Barta's bound for the XXZ model on an 11-site fragment of the triangular lattice

For 11 spins 1/2, H = Σ (−SᵢˣSⱼˣ − SᵢʸSⱼʸ + 0.5 SᵢᶻSⱼᶻ) over 16 bonds: 1–2, 1–3, 2–3, 3–4, 3–5, 4–5, 4–6, 5–6, 6–7, 6–8, 7–8, 7–9, 8–9, 9–10, 9–11, 10–11. Bound the lowest energy E with total Sᶻ = 1/2, and the step from E to the lowest energy with Sᶻ = 3/2.

Bounds are rounded outwards (lower ones down, upper ones up) unless marked “about”, and the stars' minima are rounded down. Errors and the step's range come from the printed bounds.

Every exchange element is −1/2, though the graph has odd loops, so E ≥ min Hψ/ψ for any ψ > 0 on the 462 configurations with 5 spins down. If a counts antiparallel bonds, ψ = 1 has Hψ/ψ = 2 − 0.75a. As a is at most 12 and averages 16×2×5×6/(11×10) = 96/11, −7 ≤ E ≤ −4.545.

Take ψ = tᵃ with t = 1.17. Exchanging an antiparallel bond's spins adds −½t^(the change in a) to the diagonal energy. The worst configuration at each a:
a | configurations | down spins of the worst | Hψ/ψ
12 | 4 | {1,3,6,9,10} | −1 − ½(2 + 4t⁻¹ + 2t⁻² + 4t⁻³) ≥ −5.689
11 | 60 | {1,3,6,7,10} | −0.75 − ½(t + 4 + 5t⁻¹ + t⁻²) ≥ −5.838
10 | 132 | {1,4,6,7,10} | −0.5 − ½(4t + 6) ≥ −5.840
9 | 88 | {1,2,6,7,10} | −0.25 − ½(2t² + 3t + 3 + t⁻¹) ≥ −5.302
8 | 61 | {1,3,7,8,9} | −½(2t³ + 2t² + 2t + 1 + t⁻²) ≥ −5.006
7 | 60 | {1,4,6,7,8} | 0.25 − ½(3t³ + t + 3) ≥ −4.238
6 | 32 | {1,2,6,7,8} | 0.5 − ½(4t³ + 2t²) ≥ −4.073
5 | 16 | {3…7} | 0.75 − ½(2t³ + 2t² + 1) ≥ −2.721
4 | 7 | {4…8} | 1 − ½(4t³) ≥ −2.204
2 | 2 | {1…5} | 1.5 − ½(2t³) ≥ −0.102
So E ≥ −5.840. Raising t worsens the row a = 10, and lowering it a = 11. Numerically, those values of a hold 45% and 35% of the true state's weight.

For comparison, a star of d bonds with Sᶻ = m has its lowest level at −Δ/4 − ½√((d+1)²/4 + (Δ² − 1)m²) if |m| ≤ (d − 1)/2, where Δ = 0.5 is the zz coupling. Its polarized states, at Δd/4, lie higher. H is half the sum of the stars of 2, 3 and 4 bonds around every site, with the minima −0.125 − ½√(1.5² − 0.75×0.5²), −0.125 − 4/4 and −0.125 − ½√(2.5² − 0.75×0.5²), so E ≥ ½(−4×0.844 − 4×1.125 − 3×1.357) = −5.9735.

The eigenvector certifies −5.34579 ≤ E ≤ −5.34578. Barta's and Rayleigh's bounds, each optimized, with parameters counted after symmetry and errors relative to that upper end:
  tᵃ (1 parameter): −5.839 (9.2%) and −5.189 (2.9%)
  a factor per bond and site (8 parameters): −5.602 (4.8%) and −5.288 (1.1%)
  + pairs at distance 2 (11 parameters): −5.393 (0.88%) and −5.34504 (0.014%)
  + all pairs (13 parameters): −5.369 (0.43%) and −5.34551 (0.0051%)
Rayleigh's best t is about 1.373, and at its unrounded value Barta's bound is about −6.6.

With 4 spins down, such functions give [−4.966, −4.90929]. So by them alone the step lies between −4.966 + 5.34551 = 0.37951 and −4.90929 + 5.369 = 0.45971. That sector's eigenvector certifies [−4.90976, −4.90975], and the two eigenvectors narrow the difference to [0.43602, 0.43604].